Rydberg blockade on a 39-site patch of the kagome lattice, at detuning Δ = 0

39 atoms sit on a triangular grid of spacing 1 (dots are empty):
   .   .   .   .   1   .   2   .
 .   3   4   5   6   7   8   9  10
   .  11   .  12   .  13   .   .
14  15  16  17  18  19  20  21   .
  22   .  23   .  24   .  25   .
 .  26  27  28  29  30  31  32   .
   .  33   .  34   .  35   .   .
 .   .   .  36  37  38  39   .   .
A radius of 1.9 blockades 117 pairs. No such pair may be doubly excited. In units of half the Rabi frequency, H = −Σ σˣᵢ − Δk on the allowed configurations, where k counts excited atoms and Δ = 0. Bound the lowest energy E₀.

Bounds, including those on Hψ/ψ, ⟨k⟩ and the cliques' levels, are rounded outwards (lower ones down, upper ones up). Widths come from the printed bounds.

Keeping the blockade only inside the cliques {1,5,6}, {2,9,10}, {3,4,11}, {7,12,19}, {8,13,20}, {14,15,22}, {16,17,23}, {18,24,29}, {21,25,32}, {26,27,33}, {28,34,36}, {30,31,35}, {37,38}, {39} enlarges the space, which can only lower the energy. Each clique is then a superatom whose drive grows as √size, with lowest level −√3 > −1.733, −√2 > −1.415 and −√1 = −1, so E₀ ≥ −12×1.733 − 1.415 − 1 = −23.211. Keeping it inside the larger parts {1…19} and {20…39}, with 1369 and 1797 states, certified diagonalization gives E₀ ≥ −9.034 − 9.383 = −18.417.

Off-diagonal elements are ≤ 0, so E₀ ≥ min Hψ/ψ for any ψ > 0 (Barta). The N(k) configurations with k excitations leave at most F(k) atoms free to be excited. Take ψ = 0.6ᵏ. Then Hψ/ψ (last column) is lowest for an excited set that leaves the most free:
k | N | F | −k/0.6 − 0.6F ≥
0 | 1 | 39 | −23.4
1 | 39 | 36 | −23.27
2 | 624 | 33 | −23.14
3 | 5371 | 30 | −23
4 | 27,461 | 26 | −22.27
5 | 87,164 | 23 | −22.14
6 | 175,022 | 20 | −22
7 | 223,349 | 16 | −21.27
8 | 180,212 | 13 | −21.14
9 | 90,636 | 11 | −21.6
10 | 27,742 | 8 | −21.47
11 | 5026 | 6 | −21.94
12 | 553 | 4 | −22.4
13 | 45 | 2 | −22.87
14 | 2 | 0 | −23.34
So this ψ gives E₀ ≥ −23.40. From above, ψ = 0.5ᵏ weights the rows by N×0.25ᵏ, mostly k = 1 (2.5%), k = 2 (10.1%), k = 3 (21.8%), k = 4 (27.8%), k = 5 (22.1%), k = 6 (11.1%) and k = 7 (3.5%). The unrounded weights give ⟨k⟩ ≥ 4.075, so E₀ ≤ −(2/0.5)⟨k⟩ ≤ −16.30.

Now let ψ be any function of k. Barta gives E₀ ≥ −21.79 if every ratio r(k) = ψ(k+1)/ψ(k) has F(k)r(k) ≤ 21.79 − k/r(k−1). Rounding each down:
  r(0) = 21.79/39 → 0.5587
  r(1) = (21.79 − 1/0.5587)/36 → 0.5555
  r(2) = (21.79 − 2/0.5555)/33 → 0.5512
  r(3) = (21.79 − 3/0.5512)/30 → 0.5449
  r(4) = (21.79 − 4/0.5449)/26 → 0.5557
  r(5) = (21.79 − 5/0.5557)/23 → 0.5561
  r(6) = (21.79 − 6/0.5561)/20 → 0.55
  r(7) = (21.79 − 7/0.55)/16 → 0.5664
  r(8) = (21.79 − 8/0.5664)/13 → 0.5896
  r(9) = (21.79 − 9/0.5896)/11 → 0.5932
  r(10) = (21.79 − 10/0.5932)/8 → 0.6165
  r(11) = (21.79 − 11/0.6165)/6 → 0.6578
  r(12) = (21.79 − 12/0.6578)/4 → 0.8868
  r(13) = (21.79 − 13/0.8868)/2 → 3.5652
and finally 21.79 − 14/3.5652 ≈ 18 ≥ 0. This is a tridiagonal eigenproblem with squared off-diagonals (k+1)F(k) = 39, 72, 99, 120, 130, 138, 140, 128, 117, 110, 88, 72, 52, 28. Rayleigh's upper bound replaces F(k) by its mean (k+1)N(k+1)/N(k), giving 39, 64.0, 77.5, 81.8, 79.4, 72.3, 62.5, 51.6, 40.7, 30.6, 21.9, 15.8, 13.8, 8.71.

Barta's and Rayleigh's bounds, each optimized separately, with parameters counted after symmetry and widths relative to the 16.34 that driving provably gains:
  ψ(k), from the two tridiagonal eigenvalues (14 parameters): [−21.79, −16.34], 33%
The larger parts do better from below, and narrow that to [−18.417, −16.34], 13%.

Elsewhere ψ(k) gives [−8.39, −7.42] at Δ = −4, [−38.55, −31.35] at Δ = 2 and [−281.40, −280.43] at Δ = 20. For large Δ the ends approach −14Δ − 28/Δ and −14Δ − 8.71/Δ.